Two qubits, and two modes with longitudinal and quadrature coupling

With Pauli matrices X, Y, Z and untruncated oscillators a and b, in units of a's quantum,
H = 0.5(Z₁ + Z₂) + a†a + 0.5b†b + 0.6(Z₁ + Z₂)(a + a†) + [0.5iY₂b† + h.c.].
Bound the ground energy E from below, by sums of squares and by constraints on the ground state's moments.

Bounds are rounded outwards (lower ones down, upper ones up). Gaps and percentages come from the printed numbers, unless stated otherwise.

H is real and commutes with Z₁ and Z₂(−1)^(b†b). A Ritz state with up to 16 quanta gives E ≤ −2.5100514, which is S ≈ 1.51 below the uncoupled level at −1.000. Dropping the squares A†A with A = 0.6(Z₁ + Z₂) + a and 0.5A†A with A = iY₂ + b leaves −1.22 + 0.5(Z₁ + Z₂) − 0.72Z₁Z₂, so E ≥ −2.9400, a gap of 0.28 S.

Any other squares A†A may be dropped too, if what remains acts on the qubits alone. Letting A combine a, a†, b, b† and qubit operators of the same symmetry gives −2.5498, closing 91% of that gap. Further terms in A, the best pair first, with the runners-up in brackets:
X₂b and X₂b†: −2.5261, 96% closed (in their place, the pair with Z₁X₂b would reach about −2.5261 and that with X₂a −2.5261).
Z₂a and Z₂a†: −2.5129, 99% closed (in their place, the pair with Z₁Z₂a would reach about −2.5129 and that with iZ₁Y₂b −2.5199).
iY₂b and iY₂b†: −2.51045, 99.9% closed (in their place, the pair with iZ₁Y₂b would reach about −2.51045 and that with Z₁a −2.51282).

Pruned and rounded, such a certificate is H = R + Σ Qᵢⱼvᵢ†vⱼ, with Q positive semidefinite and given by its lower triangle:
v = (Z₁, Z₂, a, a†, X₂b, X₂b†),
Q = [0.937; −0.25, 1.023; 0.642, 0.534, 0.989; −0.042, 0.066, 0, 0.011; 0.126, −0.289, −0.008, −0.062, 0.437; −0.126, 0.211, 0.062, 0.008, 0, 0.063].
Expanding reproduces H's terms with oscillators, here up to adjoints:
Z₁a: 0.642 − 0.042 = 0.6
Z₂a: 0.534 + 0.066 = 0.6
iY₂b: −0.289 − 0.211 = −0.5
a†a: 0.989 + 0.011 = 1
b†b: 0.437 + 0.063 = 0.5
Z₁X₂b: 0.126 − 0.126 = 0
X₂ab: 0.062 − 0.062 = 0
X₂b†a: −0.008 + 0.008 = 0
What remains is R = −2.034 + 0.5(Z₁ + Z₂) + 0.5Z₁Z₂, whose lowest eigenvalue gives E ≥ −2.534. This short version closes 94% of the first gap.

Allowing every A that is linear in the oscillators is the same as minimizing ⟨H⟩ over moments of degree 2 with all ⟨A†A⟩ ≥ 0, and gives −2.51045. An eigenstate also has ⟨[H, O]⟩ = 0, which that optimum violates. Of the most violated cases, these four gain most, with shares from unrounded bounds:
[H, Z₁Z₂a] = −0.6(Z₁ + Z₂) − Z₁Z₂a + Z₁X₂ab − Z₁X₂b†a has the mean −0.0017. Imposed alone, it closes under 1% of what is left.
[H, Z₂a] = −0.6 − 0.6Z₁Z₂ − Z₂a + X₂ab − X₂b†a has the mean 0.0017. Imposed alone, it closes under 1% of what is left.
[H, X₂b] = 0.5Z₂ − 0.5X₂b + iY₂b + 1.2i(Y₂ab + Y₂a†b) − Z₂b² + Z₂b†b has the mean −0.0034. Imposed alone, it closes under 1% of what is left.
[H, Z₁X₂b] = 0.5Z₁Z₂ − 0.5Z₁X₂b + iZ₁Y₂b + 1.2i(Z₁Y₂ab + Z₁Y₂a†b) − Z₁Z₂b² + Z₁Z₂b†b has the mean 0.0034. Imposed alone, it closes under 1% of what is left.
A ground state has ⟨O†[H, O]⟩ ≥ 0 as well, since O cannot lower its energy. The cases that limit the fourth moments are
O = a²: ⟨1.2(Z₁a†²a + Z₂a†²a) + 2a†²a²⟩ ≤ 0.
O = ab: ⟨0.5iY₂a†b†a + 0.6(Z₁a†b†b + Z₂a†b†b) + 1.5a†b†ab⟩ ≤ 0.
O = b²: ⟨iY₂b†²b + b†²b²⟩ ≤ 0.

In the table O runs over the products whose commutator fits the degree, and ⟨Oᵢ†[H, Oⱼ]⟩ is a positive matrix.
constraints | moments | lower bound | gap/S | time
degree 2: squares | 35 | −2.51045 | 2.6e-4 | 10 ms
and [H, O] | 35 | −2.51024 | 1.2e-4 | 20 ms
and O†[H, O] | 35 | −2.51024 | 1.2e-4 | 30 ms
degree 4: squares alone | 151 | −2.51045 | 2.6e-4 | 0.1 s
and O†[H, O] for O = a², ab, b² | 151 | −2.510070 | 1.2e-5 | 90 ms
and [H, O] | 151 | −2.5100607 | 6.2e-6 | 0.1 s
and O†[H, O] | 151 | −2.5100539* | 1.7e-6 | 0.2 s
*Proved, but the solver was too inaccurate to tell whether these constraints give more.
Squares of degree 4 alone gain nothing, as their quartic terms cannot cancel. The solver's residuals are bounded with the ground state's ‖aᵏψ‖ ≤ 1.2ᵏ and ‖bᵏψ‖ ≤ 1, which follow from taking those powers for O. Maximizing ⟨H⟩ under the last row's constraints gives E ≤ −2.5100490 with no trial state.

With ⟨H⟩ held below the Ritz bound, the sixth row encloses these moments of the equal mixture of ground states:
moment | first row's optimum (uncertified) | proved
⟨Z₁⟩ | −1.000 | [−1.0000, −0.9999]
⟨Z₂⟩ | −0.957 | [−0.9580, −0.9579]
⟨Z₁a⟩ | −1.174 | [−1.1748, −1.1747]
⟨Z₂a⟩ | −1.135 | [−1.1365, −1.1363]
⟨iY₂b⟩ | 0.165 | [0.1626, 0.1628]
⟨a²⟩ | 1.386 | [1.3866, 1.3868]
⟨a†a⟩ | 1.381 | [1.3818, 1.3819]
⟨b†b⟩ | 0.048 | [0.0462, 0.0464]